Borromean windows of AAABB and its parts, in soft-core wells

Particles move in the three-dimensional continuum at zero total momentum, with H = Σkᵢpᵢ² + gΣxᵢⱼ v(rᵢⱼ), p = −i∇ and v(r) = exp(−(r/0.5)²) − exp(−r²). Here k = ħ²/2m is 1/3 for A and 1 for B, and x is 0 for AA, 1 for AB and 0 for BB. Like particles are bosons. For AAB, ABB, AAAB, AABB and AAABB, numbered as written, bound the critical g above which H has negative spectrum. Which can be bound while none of their parts is?

Bounds are rounded outwards (lower ones down, upper ones up), which can only narrow a proved window. The table's ratios come from the printed bounds, and are also rounded outwards.

Counting nodes at zero energy shows that p² + gv first binds at g₀ ∈ [3.3324, 3.3325]. So a pair binds at g₀(kᵢ + kⱼ)/x, which is in [4.443, 4.444] for AB.
If the kinetic energy T is at least Σaᵢⱼpᵢⱼ², with each pᵢⱼ conjugate to rᵢⱼ, then H ≥ 0 for g ≤ g₀ min(a/x). The naive shares (kᵢ + kⱼ)/(number of bodies − 1) drop each pair's overall motion, and Hall and Post's (kᵢ + kⱼ)(mᵢ + mⱼ)/Σm do not. Better still, take a simplex with squared edges Dᵢⱼ, put (Dⱼₗ − Dᵢₗ)/2Dᵢⱼ of each spectator's pₗ into pᵢⱼ, match T whenever pᵢ = −pⱼ and the rest vanish, and tune D until a is nearly proportional to x. Shares and their equations are exact rationals, used unrounded, and decimals of a/x are rounded down. In the other direction, a trial state has negative energy above g = ⟨T⟩/⟨−Σxv⟩.

AAB. For AB, the naive a/x = 2/3 gives 2.221, and Hall and Post's 16/21 gives 2.538. Edges D₁₂ = 23 and D₁₃ = 21 give p₁₂ = (p₁ − p₂)/2 and p₁₃ = (p₁ − p₃)/2 − (1/21)p₂. Matching needs
a₁₂ + 0.5998 a₁₃ ≈ 0.6667
(1/4) a₁₂ + 1.2046 a₁₃ ≈ 1.333
so T ≈ 0.003225 p₁₂² + 1.106 (p₁₃² + p₂₃²). Now a/x ≥ 1.106, and nothing binds up to 3.685. A Gaussian with ⟨r²⟩ ≈ (4.03, 3.67) has ⟨T⟩ ≤ 1.357 and ⟨Σxv⟩ ≤ −0.2557, so its energy is negative from g = 5.308.

ABB. For AB, the naive a/x = 2/3 gives 2.221, and Hall and Post's 16/15 gives 3.554. Edges D₁₂ = 35 and D₂₃ = 61 give p₁₂ = (p₁ − p₂)/2 + (13/35)p₃ and p₂₃ = (p₂ − p₃)/2. Matching needs
1.0165 a₁₂ + (1/4) a₂₃ ≈ 1.333
1.5188 a₁₂ + a₂₃ ≈ 2
so T ≈ 1.309 (p₁₂² + p₁₃²) + 0.01260 p₂₃². Now a/x ≥ 1.308, and nothing binds up to 4.358. A Gaussian with ⟨r²⟩ ≈ (3.67, 6.42) has ⟨T⟩ ≤ 1.607 and ⟨Σxv⟩ ≤ −0.2557, so its energy is negative from g = 6.285.

AAAB. For AB, the naive a/x = 4/9 gives 1.481, and Hall and Post's 8/15 gives 1.777. Edges D₁₂ = 29 and D₁₄ = 25 give p₁₂ = (p₁ − p₂)/2 and p₁₄ = (p₁ − p₄)/2 − (2/25)(p₂ + p₃). Matching needs
(3/2) a₁₂ + 0.6728 a₁₄ ≈ 0.6667
(1/2) a₁₂ + 1.3528 a₁₄ ≈ 1.333
so T ≈ 0.002836 (p₁₂² + p₁₃² + p₂₃²) + 0.9846 (p₁₄² + p₂₄² + p₃₄²). Now a/x ≥ 0.9845, and nothing binds up to 3.280. A Gaussian with ⟨r²⟩ ≈ (4.27, 3.67) has ⟨T⟩ ≤ 1.813 and ⟨Σxv⟩ ≤ −0.3836, so its energy is negative from g = 4.727.

AABB. For AB, the naive a/x = 4/9 gives 1.481, and Hall and Post's 2/3 gives 2.221. Edges D₁₂ = 69, D₁₃ = 82 and D₃₄ = 120 give p₁₂ = (p₁ − p₂)/2, p₁₃ = (p₁ − p₃)/2 + (13/164)p₂ + (19/82)p₄ and p₃₄ = (p₃ − p₄)/2. Matching needs
a₁₂ + 0.7081 a₁₃ ≈ 0.6667
(1/4) a₁₂ + 1.4308 a₁₃ + (1/4) a₃₄ ≈ 1.333
2.1416 a₁₃ + a₃₄ ≈ 2
so T ≈ 0.009558 p₁₂² + 0.9280 (p₁₃² + p₁₄² + p₂₃² + p₂₄²) + 0.01253 p₃₄². Now a/x ≥ 0.9280, and nothing binds up to 3.092. A Gaussian with ⟨r²⟩ ≈ (3.11, 3.67, 5.38) has ⟨T⟩ ≤ 2.286 and ⟨Σxv⟩ ≤ −0.5115, so its energy is negative from g = 4.470.

AAABB. For AB, the naive a/x = 1/3 gives 1.110, and Hall and Post's 16/33 gives 1.615. Edges D₁₂ = 39, D₁₄ = 42 and D₄₅ = 55 give p₁₂ = (p₁ − p₂)/2, p₁₄ = (p₁ − p₄)/2 + (1/28)(p₂ + p₃) + (13/84)p₅ and p₄₅ = (p₄ − p₅)/2. Matching needs
(3/2) a₁₂ + 0.8622 a₁₄ ≈ 0.6667
(1/2) a₁₂ + 1.7215 a₁₄ + (1/4) a₄₅ ≈ 1.333
2.5723 a₁₄ + a₄₅ ≈ 2
so T ≈ 0.0003583 (p₁₂² + p₁₃² + p₂₃²) + 0.7726 (p₁₄² + p₁₅² + p₂₄² + p₂₅² + p₃₄² + p₃₅²) + 0.01278 p₄₅². Now a/x ≥ 0.7725, and nothing binds up to 2.574. A Gaussian with ⟨r²⟩ ≈ (3.41, 3.67, 4.82) has ⟨T⟩ ≤ 2.845 and ⟨Σxv⟩ ≤ −0.7673, so its energy is negative from g = 3.708.

Sums of correlated Gaussians (their number and time in brackets) give upper bounds. A cluster also has negative spectrum once any part of it does, which gives the better upper bound 4.444 for ABB (from AB). The last column is the critical g relative to the g at which one of the cluster's pairs first binds, so it is at most 1.
cluster | critical g ≥ | ≤, small basis | ≤, large basis | ratio
AAB | 3.685 | 4.205 (8, 0.1 s) | 4.182 (32, 1.1 s) | [0.829, 0.942]
ABB | 4.358 | 4.463 (8, 0.2 s) | 4.448 (32, 1.1 s) | [0.980, 1.000]
AAAB | 3.280 | 3.933 (6, 0.2 s) | 3.905 (28, 3.1 s) | [0.738, 0.879]
AABB | 3.092 | 3.754 (10, 0.3 s) | 3.743 (48, 7.3 s) | [0.695, 0.843]
AAABB | 2.574 | 3.256 (6, 0.9 s) | 3.242 (28, 15 s) | [0.579, 0.730]
AAB is bound with no bound part for 4.182 < g ≤ 4.443. For ABB no window below the pair's 4.443 is proved. AAAB has negative spectrum before any pair does, but AAB is only excluded up to 3.685, so which of them binds first is undecided. AABB has negative spectrum before any pair does, but AAB is only excluded up to 3.685, so which of them binds first is undecided. AAABB has negative spectrum before any pair does, but AABB is only excluded up to 3.092, so which of them binds first is undecided.